A strict-correlation bound on the ground state of three electrons hopping on 8 sites of a kagome lattice

A finite lattice model has three spin-polarized electrons, at most one per site. Along two unit vectors at 60°, the sites are A (1,0), B (3,0), C (0,1), D (1,1), E (2,1), F (1,2), G (0,3), H (1,3):

   A   B
  C D E
     F
    G H

The Coulomb pair energy 60/r is rounded to w = 60, 35, 30, 23, 20 at squared distances r² = 1, 3, 4, 7, 9. An attraction −w to E (−90 on the site itself) gives the rounded site energies v = A −35, B −60, C −30, D −60, E −90, F −60, G −30, H −35. With n_i counting the particles on site i, the Hamiltonian is Ĥ = T + Σ v_i n_i + W, where W is the total repulsion and T hops with amplitude −t = −15 along the bonds AC, AD, BE, CD, DE, DF, EF, FG, FH, GH. E₀ is its lowest eigenvalue.

Bounds are rounded outwards (lower ones down, upper ones up). Gaps come from the printed numbers.

The pair energies are
   B  C  D  E  F  G  H
A 30 60 60 35 30 23 20
B    23 35 60 30 20 23
C       60 30 35 30 23
D          60 60 35 30
E             60 30 35
F                60 60
G                   60

Upper bounds. Without hopping, a best configuration (list of occupied sites) is AEH, with repulsion 35 + 20 + 35 = 90 and site energy −160, so E₀ ≤ −70. A trial vector from diagonalizing 56 states gives E₀ ≤ −139.72, with ⟨n⟩ = A 0.36, B 0.50, C 0.30, D 0.32, E 0.52, F 0.31, G 0.30, H 0.39. Gaps are relative to the 69.72 that hopping gains.

Lower bounds. For any potential u, Ĥ = (T + Σ (v_i + u_i) n_i) + (W − Σ u_i n_i). The first part describes free fermions, and is at least the sum of its lowest filled levels, which are rounded down here. The second is classical, and is at least its minimum over the 56 configurations.
1. Take u = 0. The filled levels sum to −110.41 − 75.55 − 67.57 = −253.53. The classical minimum is 69, at BCH. So E₀ ≥ −184.53 (gap 64%).
2. Take u = −v, which leaves bare hopping. The filled levels sum to −43.00 − 25.99 − 15.00 = −83.99. The classical minimum is 90 − 160 = −70, at AEH (tied with BEG). So E₀ ≥ −153.99 (gap 20%).
3. Take the mean field of the trial occupations, Σ_{j≠i} w_ij ⟨n_j⟩, rounded and shifted: u = (10, 0, 13, 45, 28, 44, 12, 6). The filled levels sum to −82.63 − 57.79 − 47.54 = −187.96. The classical minimum is 88 − 57 = 31, at BCF. So E₀ ≥ −156.96 (gap 25%).
4. Maximize over u, which is Kohn–Sham theory with the strictly correlated functional, and round: u = (2, 14, 0, 35, 49, 37, 0, 2). The filled levels sum to −73.78 − 56.12 − 54.83 = −184.73. The classical minimum is 90 − 53 = 37, at ABF (tied with AEF, AEG, AEH, BCF, BDH and CEH). So E₀ ≥ −147.73 (gap 11%).

Before u is rounded, mixtures of the free ground states and of the classical minima share one density, A 0.37, B 0.55, C 0.32, D 0.31, E 0.45, F 0.30, G 0.32, H 0.38 (uncertified). The determinant of the filled levels is itself a trial state, with energy at most −137.9. The gap of 8.01 has two sources: the trial vector lies 1.44 above step 4's sum of levels and 6.57 above its classical minimum. Eight of the vector's likeliest configurations are
configuration | repulsion W | Σu | W − Σu above its minimum | probability
AEH | 35 + 20 + 35 = 90 | 53 | 0 | 0.079
BDH | 35 + 23 + 30 = 88 | 51 | 0 | 0.070
CEH | 30 + 23 + 35 = 88 | 51 | 0 | 0.066
AEG | 35 + 23 + 30 = 88 | 51 | 0 | 0.064
ABF | 30 + 30 + 30 = 90 | 53 | 0 | 0.061
DEH | 60 + 30 + 35 = 125 | 86 | 2 | 0.054
BCF | 23 + 30 + 35 = 88 | 51 | 0 | 0.053
BDG | 35 + 20 + 35 = 90 | 49 | 4 | 0.053

Changing the hopping, with u optimized anew and each gap relative to that hopping's gain:
t | E₀ ≥, with u = 0 | E₀ ≥, best u | E₀ ≤ | gap
1 | −142.1 | −72.89 | −71.01 | 186%
3 | −144.7 | −82.49 | −77.72 | 62%
10 | −162.4 | −120.36 | −112.92 | 17%
15 | −184.6 | −147.73 | −139.72 | 11%
30 | −261.9 | −230.19 | −221.78 | 5.5%
100 | −648.8 | −618.46 | −611.16 | 1.3%